Frustrating spins 1/2 on a polyhedron of 4 triangles and 9 quadrilaterals

All 13 sites have spin s = 1/2. H = Σ J Sᵢ·Sⱼ over 24 bonds:
J = 1 on the path 1–2–…–13, 1–4, 1–6, 2–7, 3–10, 3–12, 5–8, 5–12, 7–10, 8–13
J = x on 9–11, 9–13, 11–13
As x rises from 0, bound the first point x* at which the ground state's total spin changes.

Bounds are rounded outwards (lower ones down, upper ones up), and the intercepts and slopes of the states' lines are rounded up.

Write H = A + xB. For x ≤ 0, Lieb–Mattis applies to the sublattices {1,3,5,7,9,11,13} and {2,4,6,8,10,12}, of spins 7×1/2 = 7/2 and 6×1/2 = 3, so S = 1/2. Let E be the lowest energy with S = 1/2, and F that of the other 6 sectors. Certified diagonalization (0.1 s) gives, at x = 0:
S | multiplets | energy ≥ | slope ⟨B⟩ ≤
1/2 | 429 | −7.676 | 0.659
3/2 | 572 | −6.952 | 0.671
5/2 | 429 | −5.646 | 0.697
7/2 | 208 | −3.758 | 0.728
The 3 sectors left out have energy ≥ −1.315.

Split B into solvable pieces, with S(…) summing spins:
  0.5 S(9,11,13)² ≥ 0.5×(1/2)×(3/2) = 0.375
Subtract the squares' s(s+1) terms, 1.5×0.75 = 1.125. So B ≥ 0.375 − 1.125 = −0.75. By Weyl, F ≥ −6.952 − 0.75x while E's state at x = 0 gives E ≤ −7.675 + 0.659x, so x* ≥ 0.723/1.409 ≥ 0.513.

E and F are concave, so they lie above their chords and below their states' lines ⟨A⟩ + x⟨B⟩. The spin holds while one of E's lines is under F's chords, and has changed once one of F's lines is under E's chords.
x = 2: E ≥ −7.972 with line −6.472 − 0.749x, and F ≥ −7.077 (S = 3/2) with line −5.588 − 0.744x.
  [0, 2] is safe: at worst, where two of E's lines meet at 1.203/1.408, −7.111 < −7.006.

So S = 1/2 for every x up to 2, and x* is larger, if it exists. Classical spins start to cant near 0.577. Further diagonalization finds a ground state with S = 1/2 at x = 3, 5 and 10.